Boundary terms in a cluster bound for the Hubbard model on the diamond chain with flux π at n = 1

Spin-½ electrons move on an infinite one-dimensional lattice with sites A, B and C in each cell. Each cell's bonds, with the far end's cell offset in brackets, are A–B, A–C, B–A(1), with t = 1; C–A(1), with t = −1. Coordination numbers are 4 for A, and 2 for B and C.

  H = −Σ_bonds t T_ij + Σ_sites (U/2) q_i²,

with T_ij = Σ_σ (c†_iσ c_jσ + h.c.) and q_i = n_i − 1. Here U = 6. There is n = 1 electron per site, and e is the ground-state energy per site.

Take the cluster A0 B0 C0 A1 B1, with sites numbered 1 to 5 in that order. Sites are named by position, so B1 is site B of cell 1. Which equalities between the means of equivalent operators raise its lower bound on e most, starting from equal weights?

Bounds are rounded outwards (lower ones down, upper ones up). Gaps and percentages come from the printed numbers.

Averaging a ground state over the lattice's symmetries keeps its energy and gives equivalent terms equal means. The equivalent sites are B ~ C. Symmetries may change signs of c, so within a type a hopping on a bond of opposite t counts with a minus sign. So if a cluster operator h has the same total coefficient, for each type of term, as one cell of H, then 3e = ⟨h⟩, which is at least the lowest level λ of h over all sectors of particle number and Sᶻ. Particle–hole symmetry makes a chemical potential unnecessary. A cluster's means refer to the lowest state of h, or to a mixture if there are several. The cluster has the bonds 12 13 24 34 45. Equal weights give
  h = −0.8(T_12 + T_13 + T_24 + T_45) + 0.8 T_34 + 1.5(q_1² + q_4²) + 2(q_2² + q_3² + q_5²),
and e ≥ −0.7577. The largest sector has 100 states. Some of the means that should agree are (uncertified)
  q_1² 0.220, q_4² 0.249;
  q_2² 0.204, q_3² 0.204, q_5² 0.072;
  T_12 1.100, T_13 1.100, T_24 1.009, −T_34 1.009, T_45 0.706.

Upper bounds come from trial states. Uncorrelated sites, filled at random so as to minimize just the on-site terms, have energy 0. A Hartree–Fock state (local spins up to 0.45, a net spin of 0.17 per site) gives e ≤ −0.4306. A matrix-product state of bond dimension 16 gives e ≤ −0.5134, with Sᶻ = 1/2 per cell. A gap is the distance from a lower bound to −0.5134, relative to the energy 0.5134 gained over the uncorrelated sites.

If operators F and G are equivalent in the lattice, a multiple of F − G may be added to h, and the best one forces ⟨F⟩ = ⟨G⟩. The sign changes can also make a mean vanish. Such operators are left out here, although forcing them to zero may gain more than any of these relations. We write S_i for the spin at i and Y_ij = Σ_σ (c†_iσ c_jσ + h.c.)(n_i,−σ − n_j,−σ)². For the five types of operator whose means disagree most, among simple ones on up to three orbitals, imposing just the most violated relation gives
  T_13 − T_45, with mean 0.394: e ≥ −0.7482;
  Y_13 − Y_45, with mean 0.331: e ≥ −0.7506;
  S_4·S_5 − S_1·S_3, with mean 0.149: e ≥ −0.7517;
  q_3² − q_5², with mean 0.132: e ≥ −0.7343;
  q_3² T_45 + q_5² T_34, with mean 0.081: e ≥ −0.7375.
Each step below makes such trials and keeps the best, reoptimizing all coefficients. An arrow is a translation, and ~ another symmetry.
step | F | G | their sites | ⟨F⟩, ⟨G⟩ before | both after | lower bound | its rise as a share of the starting gap
1 | q_3² | q_5² | C0 ~ B1 | 0.204, 0.072 | 0.140 | −0.7343 | 10%
2 | Y_12 | −Y_34 | A0 B0 ~ C0 A1 | 0.950, 0.625 | 0.692 | −0.7186 | 6.4%
3 | q_4² | q_1² | A1 → A0 | 0.279, 0.152 | 0.225 | −0.6877 | 13%
4 | Y_13 | Y_24 | A0 C0 ~ B0 A1 | 0.969, 0.632 | 0.769 | −0.6709 | 6.9%
5 | S_4·S_5 | S_1·S_3 | A1 B1 ~ A0 C0 | −0.179, −0.398 | −0.283 | −0.6576 | 5.4%
6 | S_2·S_4 | S_1·S_2 | B0 A1 ~ A0 B0 | −0.222, −0.404 | −0.282 | −0.6468 | 4.4%
7 | q_2² T_45 | q_5² T_24 | B0 A1 B1 ~ B1 B0 A1 | 0.131, 0.083 | 0.115 | −0.6431 | 1.5%
8 | q_3² T_45 | −q_5² T_34 | C0 A1 B1 ~ B1 C0 A1 | 0.103, 0.058 | 0.098 | −0.6409 | 0.9%
9 | q_4² S_2·S_3 | q_1² S_2·S_3 | A1 B0 C0 ~ A0 B0 C0 | −0.007, −0.036 | −0.011 | −0.6389 | 0.8%
10 | Y_45 | Y_12 | A1 B1 → A0 B0 | 0.748, 0.664 | 0.703 | −0.6377 | 0.5%
11 | q_2² | q_5² | B0 → B1 | 0.156, 0.142 | 0.146 | −0.6366 | 0.5%
12 | S_3·S_4 | S_1·S_2 | C0 A1 ~ A0 B0 | −0.273, −0.304 | −0.293 | −0.6356 | 0.4%

At step 3 the largest mismatch, 0.214 between T_45 and T_12, would have gained 0.0057, against 0.0309 for the one kept. Steps 2, 4, 5, 6, 7, 8, 9, 10 and 12 bring in operators that h did not contain. Rounded to three decimals, the final certificate adds to h
  1.022(q_3² − q_5²) + 0.344(Y_12 + Y_34) + 1.042(q_4² − q_1²) + 0.25(Y_13 − Y_24) + 0.487(S_4·S_5 − S_1·S_3) + 0.285(S_2·S_4 − S_1·S_2) + 0.084(q_2² T_45 − q_5² T_24) + 0.059(q_3² T_45 + q_5² T_34) + 0.906(q_4² S_2·S_3 − q_1² S_2·S_3) + 0.064(Y_45 − Y_12) + 0.785(q_2² − q_5²) + 0.177(S_3·S_4 − S_1·S_2).
With 0, 1, 2, … electrons the lowest levels are about 9.00, 4.97, 1.27, −1.63, −1.907, −1.907, −1.907, −1.63, 1.27, 4.97, 9.00. The proved minimum gives e ≥ −1.9071/3 = −0.6357. A separate certificate, not shown, has less rounded coefficients, and its own minimum over all particle numbers gives −0.6356.

Optimizing the weights of H's terms imposes 7 relations and gives −0.6628. Whole families, with P_ij = c†_i↑ c†_i↓ c_j↓ c_j↑ + h.c., X_ij = Σ_σ (c†_iσ c_jσ + h.c.)(n_i,−σ − ½), S_ij = ½ c†_i σ c_j + h.c. (σ being the Pauli matrices) and R_kij = c†_k↑ c†_k↓ (c_i↓ c_j↑ + c_j↓ c_i↑) + h.c., add to that:
family | more relations | lower bound | share of that gap closed
+ S_i·S_j | 4 | −0.6420 | 14%
+ q_k² S_i·S_j | 10 | −0.6496 | 8.8%
+ P_ij | 4 | −0.6558 | 4.7%
+ q_i q_j | 4 | −0.6570 | 3.9%
+ X_ij | 2 | −0.6579 | 3.3%
+ q_k² T_ij | 8 | −0.6583 | 3.0%
+ q_i² q_j² | 4 | −0.6607 | 1.4%
+ R_kij | 2 | −0.6612 | 1.1%
+ Y_ij | 4 | −0.6614 | 0.9%
+ q_k T_ij | 2 | −0.6620 | 0.5%
+ S_k·S_ij | 2 | −0.6624 | 0.3%
+ the families on up to two orbitals together | 22 | −0.6392 | 16%
+ the families on up to three orbitals together | 46 | −0.6309 | 21%
The first eight families' largest mismatches at the optimized weights are S_4·S_5 −0.223 against S_1·S_2 −0.353; q_4² S_2·S_3 −0.004 against q_1² S_2·S_3 −0.037; P_45 0.076 against P_12 0.060; q_1 q_2 −0.060 against q_4 q_5 −0.076; X_35 −0.060 against X_53 −0.109; q_3² T_45 0.112 against −q_5² T_34 0.086; q_4² q_5² 0.077 against q_1² q_2² 0.069; R_123 0.163 against −R_423 0.147.
The last row took 0.6 s from a warm start, and the twelve chosen relations reach 96% of its gain over their starting point.

The gap 0.1175 of the best bound splits among the terms of H by the difference of their uncertified means (each T as on the first bond of its type):
term | coefficient per site | mean in the bound | in the best trial state | part of the gap
q_i² on A | 1 | 0.2145 | 0.1997 | −0.015
q_i² on B and C | 2 | 0.1456 | 0.1145 | −0.062
T_ij | −4/3 | 0.8524 | 0.7065 | 0.195

Result: −0.6309 ≤ e ≤ −0.5134, a gap of 23%. The lower bound comes from adding the families on up to three orbitals together, by a separate certificate that is not shown. The best mean-field energy found, −0.4306, is too high by 0.0828 to 0.2003.